Sums of squares for a spin-½ chain with XXZ, ZXX, X and Z terms

Each site n ∈ ℤ has a spin ½, with Pauli matrices Xₙ, Yₙ, Zₙ, and

H = Σₙ [−XₙXₙ₊₁Zₙ₊₂ − ZₙXₙ₊₁Xₙ₊₂ − 1.5 Xₙ + 0.5 Zₙ].

Bound the ground-state energy per site, e, by writing H as a constant plus squares.

Bounds are rounded outwards (lower ones down, upper ones up), but values after ≈ are rounded to the nearest. Gaps come from the printed numbers.

Term by term, e ≥ −4. Anticommuting terms do better, with a term shared among its translates where that helps: (−0.5X₁X₂Z₃ − 0.5X₂X₃Z₄ + 0.5Z₂)² = 0.75 and (−Z₁X₂X₃ − 1.5X₁)² = 3.25, so e ≥ −√0.75 − √3.25 ≥ −2.669.

A square A†A has a nonnegative mean, and a Pauli string's lies in [−1, 1]. Write ≃ for equality once summed over translates.
A = 9 − 4X₁ − 2X₂ + 2Z₃ − 4X₁X₂Z₃ − 3Y₁Y₂X₃ + 3Y₂Y₃X₄ − 4Z₂X₃X₄ has A†A = 155 − 72X₁ − 36X₂ + 36Z₃ − 72X₁X₂Z₃ − 54Y₁Y₂X₃ + 54Y₂Y₃X₄ − 72Z₂X₃X₄ + 8X₁Y₂Y₃X₄ + 8X₁Z₂X₃X₄ ≃ 155 − 108X₁ + 36Z₁ − 72X₁X₂Z₃ − 72Z₁X₂X₃ + 8X₁Y₂Y₃X₄ + 8X₁Z₂X₃X₄.
The summand of H is then ≃ (1/72) A†A − 155/72 − (1/9) X₁Y₂Y₃X₄ − (1/9) X₁Z₂X₃X₄, so e ≥ −155/72 − 1/9 − 1/9 = −19/8 ≈ −2.3750.

A better choice:
B = 3 − Z₃ − 2Z₁X₂X₃ − 2Z₂X₃X₄ has B†B = 18 − 6Z₃ − 12Z₁X₂X₃ − 12Z₂X₃X₄ ≃ 18 − 6Z₁ − 24Z₁X₂X₃.
C = 11 − 5X₁ − 3X₂ + 3Z₃ − 5X₁X₂Z₃ − 4Y₁Y₂X₃ + 4Y₂Y₃X₄ − 4Z₂X₃X₄ has C†C = 237 − 110X₁ − 66X₂ + 66Z₃ − 110X₁X₂Z₃ − 88Y₁Y₂X₃ + 88Y₂Y₃X₄ − 88Z₂X₃X₄ ≃ 237 − 176X₁ + 66Z₁ − 110X₁X₂Z₃ − 88Z₁X₂X₃.
The summand of H is then ≃ (1/96) B†B + (3/352) C†C − 777/352 − (1/16) X₁X₂Z₃, so e ≥ −777/352 − 1/16 = −799/352 ≈ −2.2699.

A better choice:
D = 8 + Z₃ − 4X₂X₃ − 3Z₁X₂X₃ − 4Z₂X₃X₄ − 4Z₃X₄X₅ has D†D = 122 + 24Z₁ + 16Z₃ − 64X₂X₃ − 8X₄X₅ − 48Z₁X₂X₃ − 64Z₂X₃X₄ − 64Z₃X₄X₅ ≃ 122 + 40Z₁ − 72X₁X₂ − 176Z₁X₂X₃.
E = 11 − 6X₃ + 2X₂Z₃ − 7X₁X₂Z₃ − 3X₂X₃Z₄ − 4X₃X₄Z₅ has E†E = 235 − 28X₁ − 132X₃ + 44X₂Z₃ + 48X₄Z₅ + 36X₂Z₄ − 154X₁X₂Z₃ − 66X₂X₃Z₄ − 88X₃X₄Z₅ ≃ 235 − 160X₁ + 92X₁Z₂ + 36X₁Z₃ − 308X₁X₂Z₃.
F = 1 − 3X₃ + 4iY₃ − 2Z₃ + X₂X₃ − 4iX₂Y₃ + 2X₂Z₃ − 2iX₁Y₃ + X₁X₂Z₃ has F†F = 56 − 12X₁ − 46X₂ − 38X₃ + 28Z₃ + 12X₁X₂ + 30X₂X₃ − 28X₂Z₃ − 12X₁Z₃ + 6X₁X₂Z₃ ≃ 56 − 96X₁ + 28Z₁ + 42X₁X₂ − 28X₁Z₂ − 12X₁Z₃ + 6X₁X₂Z₃.
The summand of H is then ≃ 0.0057 D†D + 0.00344 E†E + 0.0099 F†F − 2.0582 + 0.0008 X₁ − 0.0052 Z₁ − 0.0054 X₁X₂ − 0.03928 X₁Z₂ − 0.00504 X₁Z₃ + 0.00012 X₁X₂Z₃ + 0.0032 Z₁X₂X₃, so e ≥ −2.11724, after subtracting the sizes of the leftover strings.

Matrix-product states of bond dimension χ give e ≤ −1.929 (χ = 2), −1.9603 (χ = 4) and −1.9608 (χ = 8 to 32). From its unrounded means, the best has ⟨D†D⟩ = 9.3, ⟨E†E⟩ = 16.6 and ⟨F†F⟩ = 0.87. With their weights these contribute 0.053 + 0.057 + 0.009 = 0.119 to its excess of about 0.156 over −2.11724, and the leftover strings the rest. The best product state found has −1.8478, which puts the correlation energy at about 0.1130. Gaps to −1.9608 below are fractions of that.

A semidefinite program finds the best squares built from all strings, of limited length, in a window of sites, with leftover terms of H bounded by their size:

most factors | most sites spanned | window | strings | e ≥ | gap | time
1 | 1 | 4 | 13 | −3.582 | 14× | 0.02 s
1 | 1 | 12 | 37 | −3.582 | 14× | 0.03 s
2 | 2 | 4 | 40 | −2.123 | 144% | 0.04 s
2 | 2 | 10 | 112 | −2.089 | 113% | 0.4 s
2 | 3 | 6 | 100 | −1.975 | 13% | 0.3 s
3 | 3 | 4 | 112 | −2.122 | 143% | 0.2 s
3 | 3 | 6 | 208 | −1.9681 | 6.5% | 3 s
2 | 3 | 10 | 184 | −1.9667 | 5.2% | 3 s

So −1.9667 ≤ e ≤ −1.9608. The lower bound comes from the row (2, 3, 10), by a separate certificate that is not printed. The row (2, 3, 6) falls from −1.975 to −1.981 when the squares may not use Xₙ anywhere, −1.979 without ZₙXₙ₊₁, −1.979 without XₙZₙ₊₁, −1.979 without ZₙXₙ₊₂, −1.979 without XₙZₙ₊₂, −1.977 without XₙYₙ₊₁, −1.977 without YₙXₙ₊₁ and −1.977 without XₙXₙ₊₁. Other strings, which it uses no more than these, were not tested.

uncertified mean | best row's optimum | trial state
XₙXₙ₊₁Zₙ₊₂ | 0.446 | 0.432
ZₙXₙ₊₁Xₙ₊₂ | 0.446 | 0.432
Xₙ | 0.835 | 0.854
Zₙ | 0.356 | 0.369
XₙXₙ₊₁ | 0.683 | 0.713
XₙZₙ₊₁ | 0.396 | 0.402
XₙZₙ₊₂ | 0.401 | 0.399